Density-matrix conditions for a seven-site cluster with 13 bonds in the attractive Hubbard model

The seven sites have one orbital each, and the 13 bonds are 1–2–3–4–5, 6–7, 1–4, 1–5, 2–4, 3–5, 3–6, 3–7, 4–6 and 4–7. The Hamiltonian is H = −t Σ hᵢⱼ + U Σ nᵢ↑nᵢ↓, where hᵢⱼ = Σσ (c†ᵢσ cⱼσ + h.c.) hops along a bond. Here t = 1 and U = −6, so energies are in units of t.

We bound E₀, the lowest energy of this finite lattice model with six electrons and any spin, by minimizing ⟨H⟩ under conditions that every two-electron density matrix obeys. The dual solutions are verified in interval arithmetic.

Bounds are rounded outwards (lower ones down, upper ones up, after a tiny safety margin that can shift even round values). Gaps, gains and their percentages come from the printed numbers, and those marked ≤ are rounded up.

The one-electron levels are −3.962, −1.282, 0, 0.458, 1, 1.513 and 2.272, so six free electrons close a shell below a gap of 0.458. The best determinant found gives E₀ ≤ −21.528 and a Lanczos vector of spin 0 over 1225 determinants gives E₀ ≤ −22.614, a correlation energy of 1.086.

Averaged over spin rotations and the four permutations of the sites that preserve H, the one- and two-electron density matrices have 287 distinct entries, which fix ⟨H⟩ and are tied by ⟨Σnᵢ⟩ = 6 and ⟨c†c(Σnᵢ − 6)⟩ = 0. Condition D asks for ⟨A†A⟩ ≥ 0 for every combination A of products cc, which gives blocks of 28 singlet and 21 triplet pairs. Alone, it lets all 15 electron pairs take the ground state of two electrons with the one-body terms divided by 5. That energy is at least −6.1298 for a singlet and −1.0487 for a triplet, so E₀ ≥ 15×(−6.1298) = −91.9470. This puts 2.90 electrons in one orbital.

Q does the same for c†c†, and G for c†c less a constant, with 49 charge and 49 spin operators. T1 and T2 ask for ⟨A†A + AA†⟩ ≥ 0 with A made of ccc or of c†cc, in which three-electron terms cancel; T2 has 343 spin-½ and 147 spin-3/2 operators. Symmetry splits the blocks further.

conditions | largest block | seconds | E₀ ≥ | gap/correlation energy
DQ | 17 | 0.07 | −91.070 | 6303%
DG | 27 | 0.1 | −23.041 | 39%
DQG | 27 | 0.1 | −22.965 | 32%
DQG + T1 | 50 | 0.3 | −22.859 | 23%
DQG + T2 terms within a bond | 50 | 0.2 | −22.941 | 30%
DQG + T2 terms on any two sites | 71 | 0.3 | −22.777 | 15%
DQG + T1 + T2 | 155 | 2.0 | −22.664 | 4.6%

The optima found violate the missing conditions by these lowest eigenvalues, for A with a unit vector of coefficients over distinct products of spin orbitals.

optimum | Q (singlet, triplet) | G (charge, spin) | T1 (spin ½, 3/2) | T2 (spin ½, 3/2)
D | −1.1, −1.1 | −4.0, −5.8 | −1.4, −1.4 | −5.8, −5.8
DQ | imposed | −1.9, −2.0 | −0.48, −0.48 | −2.1, −2.1
DG | −0.069, −0.0024 | imposed | −0.079, −0.031 | −0.12, −0.059
DQG | imposed | imposed | −0.052, −0.022 | −0.075, −0.045
DQG + T1 | imposed | imposed | imposed | −0.036, −0.023

A most violated T2 operator at the DQG optimum has 0.4%, 47.6% and 52.0% of its weight on one, two and three sites. Of the 0.301 that T1 and T2 gain together, T1 alone brings 35% and T2 within bonds 8%. Taking one block out of DQG lowers its unrounded bound by 67.887 for G's spin block, 0.076 for Q's singlets, 0.058 for D's singlets, 0.045 for G's charge block and 0.001 for D's triplets, and by under 0.001 for Q's triplets. Some of the uncertified optimal moments compare with the symmetry-averaged trial state's as follows.

moment | DQ | DQG | all five | trial state
⟨n₁⟩ | 0.848 | 0.803 | 0.718 | 0.668
⟨n₂⟩ | 0.900 | 1.279 | 1.388 | 1.445
⟨n₃⟩ | 0.825 | 0.589 | 0.508 | 0.470
⟨n₄⟩ | 0.804 | 0.532 | 0.479 | 0.457
⟨n₆⟩ | 0.861 | 0.760 | 0.760 | 0.757
⟨n₁↑n₁↓⟩ | 2.114 | 0.336 | 0.291 | 0.266
⟨n₂↑n₂↓⟩ | 2.241 | 0.582 | 0.633 | 0.661
⟨n₃↑n₃↓⟩ | 2.048 | 0.217 | 0.165 | 0.145
⟨n₄↑n₄↓⟩ | 1.993 | 0.179 | 0.138 | 0.125
⟨n₆↑n₆↓⟩ | 2.144 | 0.305 | 0.296 | 0.293
⟨h₁₂⟩ | 0.100 | 0.710 | 0.702 | 0.711
⟨h₁₄⟩ | 0.122 | 0.552 | 0.506 | 0.477
⟨h₂₃⟩ | 0.125 | 0.444 | 0.441 | 0.426
⟨h₂₄⟩ | 0.113 | 0.552 | 0.555 | 0.555
⟨h₃₄⟩ | 0.127 | 0.639 | 0.631 | 0.629
⟨S₁·S₂⟩ | −0.003 | −0.032 | −0.034 | −0.036
⟨S₁·S₄⟩ | −0.004 | −0.021 | −0.021 | −0.021
⟨S₂·S₃⟩ | −0.005 | −0.015 | −0.017 | −0.017
⟨S₂·S₄⟩ | −0.004 | −0.021 | −0.024 | −0.025
natural occupation 2 | 0.954 | 1.606 | 1.590 | 1.622
natural occupation 3 | 0.950 | 1.433 | 1.554 | 1.603
natural occupation 4 | 0.841 | 0.516 | 0.458 | 0.412
natural occupation 5 | 0.808 | 0.290 | 0.272 | 0.255

As the electron number N varies, the first three rungs give these lower bounds.

N | best determinant | trial spin | E₀ ≤ | DQ | DG | DQG | last gap/correlation energy
2 | −9.10581 | 0 | −9.81600 | −9.81601 | −9.81601 | −9.81601 | ≤0.01%
3 | −10.952 | 1/2 | −11.984 | −20.658 | −12.952 | −12.952 | 94%
4 | −15.401 | 0 | −16.607 | −37.977 | −16.787 | −16.785 | 15%
5 | −17.149 | 1/2 | −17.948 | −61.564 | −19.964 | −19.935 | 249%
6 | −21.528 | 0 | −22.614 | −91.070 | −23.041 | −22.965 | 32%
7 | −22.766 | 1/2 | −23.823 | −126.001 | −25.931 | −25.754 | 183%
8 | −27.291 | 0 | −28.029 | −97.262 | −28.605 | −28.387 | 49%